The spectral gap from a supersymmetric partner

(a) On the line let W = x³ − 3x/2 + 2 and H₋ = −d²/dx² + W² − W′. Bound the gap Δ above its ground state.
(b) As in (a), with W = 3x³/2 − 3x/2 + 2.
(c) As in (a), with W = 3x³ − 3x/2 + 2.

Bounds are rounded outwards (lower ones down, upper ones up). Percentages come from the rounded numbers as printed.

(a) With Q = d/dx + W, H₋ = Q†Q annihilates the normalizable exp(−∫W). QQ† has the same spectrum without that zero, so Δ is the lowest level of H = QQ† = −d²/dx² + V, with V = W² + W′. Here V = x⁶ − 3x⁴ + 4x³ + 21x²/4 − 6x + 5/2.

The Bakry–Émery bound Δ ≥ inf 2W′ says nothing, as 2W′ = 6x² − 3 gets down to about −3.0.

For real w(x), integrating ‖ψ′ + wψ‖² by parts gives H = A†A + U, with A = d/dx + w and U = V + w′ − w². As A†A ≥ 0, Δ ≥ inf U, and a number lies under U if the difference can be written with no negative term.

With w = ax, U = x⁶ − 3x⁴ + 4x³ + (21/4 − a²)x² − 6x + a + 5/2, and inf U is largest near a = 1.42. For w = x,
  w′ = 1 and w² = x²
  U = x⁶ − 3x⁴ + 4x³ + 17x²/4 − 6x + 7/2
  U − 15/8 = x⁶ − 3x⁴ + 4x³ + 17x²/4 − 6x + 13/8 = (x − 1/2)²[(x + 5/3)²[(x − 7/6)² + 7/18] + (x + 29/27)² + 343/1458] + (1/16)(x − 1)² ≥ 0
so Δ ≥ 15/8 = 1.875.

With w = bx² + ax, U = x⁶ − (b² + 3)x⁴ + (4 − 2ab)x³ + (21/4 − a²)x² + (2b − 6)x + a + 5/2, and inf U is largest near a = 0.999 and b = 1.06. For w = x² + x,
  w′ = 2x + 1 and w² = x⁴ + 2x³ + x²
  U = x⁶ − 4x⁴ + 2x³ + 17x²/4 − 4x + 7/2
  U − 5/2 = x⁶ − 4x⁴ + 2x³ + 17x²/4 − 4x + 1 = (x − 1/2)²[(x² + x/2 − 9/5)² + (1/10)(x + 3/2)² + 17/200] + (1/80)(x − 3)² ≥ 0
so Δ ≥ 5/2 = 2.5.

No orthogonality is needed for an upper bound on the partner. Take ψ = φ = e^(−3(x − 1/3)²/2), so that ψ′/φ = 1 − 3x. Averaging over the normalized φ², x is Gaussian with mean 1/3 and variance 1/6, so ⟨x⟩ = 1/3, ⟨x²⟩ = 5/18, ⟨x³⟩ = 11/54, ⟨x⁴⟩ = 67/324 and ⟨x⁶⟩ = 1403/5832. Then
  kinetic = ⟨9x² − 6x + 1⟩ = 5/2 − 2 + 1 = 3/2
  potential = ⟨x⁶ − 3x⁴ + 4x³ + 21x²/4 − 6x + 5/2⟩ = 1403/5832 − 67/108 + 22/27 + 35/24 − 2 + 5/2 = 6979/2916
and Δ ≤ 3/2 + 6979/2916 = 11353/2916 < 3.894.

So 2.500 ≤ Δ ≤ 3.894, a gap of 36% of Δ itself. Numerically (uncertified) Δ ≈ 3.8306. On the same scale the lower bounds 1.875 and 2.500 miss it by 51% and 35%, and the upper by 1.7%.

(b) Here V = 9x⁶/4 − 9x⁴/2 + 6x³ + 27x²/4 − 6x + 5/2.

The Bakry–Émery bound Δ ≥ inf 2W′ says nothing, as 2W′ = 9x² − 3 gets down to about −3.0.

With w = ax, U = 9x⁶/4 − 9x⁴/2 + 6x³ + (27/4 − a²)x² − 6x + a + 5/2, and inf U is largest near a = 1.80. For w = 7x/4,
  w′ = 7/4 and w² = 49x²/16
  U = 9x⁶/4 − 9x⁴/2 + 6x³ + 59x²/16 − 6x + 17/4
  U − 5/2 = 9x⁶/4 − 9x⁴/2 + 6x³ + 59x²/16 − 6x + 7/4 = (x − 1/2)²[(9/4)(x² + x/2 − 6/5)² + (81/40)(x + 71/54)² + 359/14400] + (1/4)(x + 7/32)² + 191/4096 ≥ 0
so Δ ≥ 5/2 = 2.5.

With w = bx² + ax, U = 9x⁶/4 − (b² + 9/2)x⁴ + (6 − 2ab)x³ + (27/4 − a²)x² + (2b − 6)x + a + 5/2, and inf U is largest near a = 1.34 and b = 1.48. For w = 7x²/5 + 7x/5,
  w′ = 14x/5 + 7/5 and w² = 49x⁴/25 + 98x³/25 + 49x²/25
  U = 9x⁶/4 − 323x⁴/50 + 52x³/25 + 479x²/100 − 16x/5 + 39/10
  U − 161/50 = (x − 1)²[(x + 4/3)²[(9/4)(x − 1/3)² + 17/525] + (4/525)(x + 29/6)²] + 7x²/50 ≥ 0
so Δ ≥ 161/50 = 3.22.

Take ψ = φ = e^(−5(x − 1/6)²/3), so that ψ′/φ = 5/9 − 10x/3. Averaging over the normalized φ², x is Gaussian with mean 1/6 and variance 3/20, so ⟨x⟩ = 1/6, ⟨x²⟩ = 8/45, ⟨x³⟩ = 43/540, ⟨x⁴⟩ = 1511/16200 and ⟨x⁶⟩ = 5869/72900. Then
  kinetic = ⟨100x²/9 − 100x/27 + 25/81⟩ = 160/81 − 50/81 + 25/81 = 5/3
  potential = ⟨9x⁶/4 − 9x⁴/2 + 6x³ + 27x²/4 − 6x + 5/2⟩ = 5869/32400 − 1511/3600 + 43/90 + 6/5 − 1 + 5/2 = 9523/3240
and Δ ≤ 5/3 + 9523/3240 = 14923/3240 < 4.61.

So 3.22 ≤ Δ ≤ 4.61, a gap of 31% of Δ itself. Numerically (uncertified) Δ ≈ 4.471. On the same scale the lower bounds 2.50 and 3.22 miss it by 44% and 28%, and the upper by 3.1%.

(c) Here V = 9x⁶ − 9x⁴ + 12x³ + 45x²/4 − 6x + 5/2.

The Bakry–Émery bound Δ ≥ inf 2W′ says nothing, as 2W′ = 18x² − 3 gets down to about −3.0.

With w = ax, U = 9x⁶ − 9x⁴ + 12x³ + (45/4 − a²)x² − 6x + a + 5/2, and inf U is largest near a = 2.52. For w = 5x/2,
  w′ = 5/2 and w² = 25x²/4
  U = 9x⁶ − 9x⁴ + 12x³ + 5x² − 6x + 5
  U − 19/5 = 9x⁶ − 9x⁴ + 12x³ + 5x² − 6x + 6/5 = (x − 1/3)²[9(x² + x/3 − 2/3)² + 5(x + 17/15)² + 7/615] + (5/41)(x + 26/45)² ≥ 0
so Δ ≥ 19/5 = 3.8.

With w = bx² + ax, U = 9x⁶ − (b² + 9)x⁴ + (12 − 2ab)x³ + (45/4 − a²)x² + (2b − 6)x + a + 5/2, and inf U is largest near a = 2.47 and b = 1.99. For w = 2x² + 7x/3,
  w′ = 4x + 7/3 and w² = 4x⁴ + 28x³/3 + 49x²/9
  U = 9x⁶ − 13x⁴ + 8x³/3 + 209x²/36 − 2x + 29/6
  U − 37/8 = (x − 1/6)²[9(x² + x/6 − 3/4)² + (x + 3/8)² + 73/192] + (1/16)(x − 7/9)² + 5/324 ≥ 0
so Δ ≥ 37/8 > 4.62.

Take ψ = φ = e^(−2x²), so that ψ′/φ = −4x. Averaging over the normalized φ², x is Gaussian with mean 0 and variance 1/8, so ⟨x⟩ = 0, ⟨x²⟩ = 1/8, ⟨x³⟩ = 0, ⟨x⁴⟩ = 3/64 and ⟨x⁶⟩ = 15/512. Then
  kinetic = ⟨16x²⟩ = 2
  potential = ⟨9x⁶ − 9x⁴ + 12x³ + 45x²/4 − 6x + 5/2⟩ = 135/512 − 27/64 + 45/32 + 5/2 = 1919/512
and Δ ≤ 2 + 1919/512 = 2943/512 < 5.75.

So 4.62 ≤ Δ ≤ 5.75, a gap of 20% of Δ itself. Numerically (uncertified) Δ ≈ 5.560. On the same scale the lower bounds 3.80 and 4.62 miss it by 32% and 17%, and the upper by 3.4%.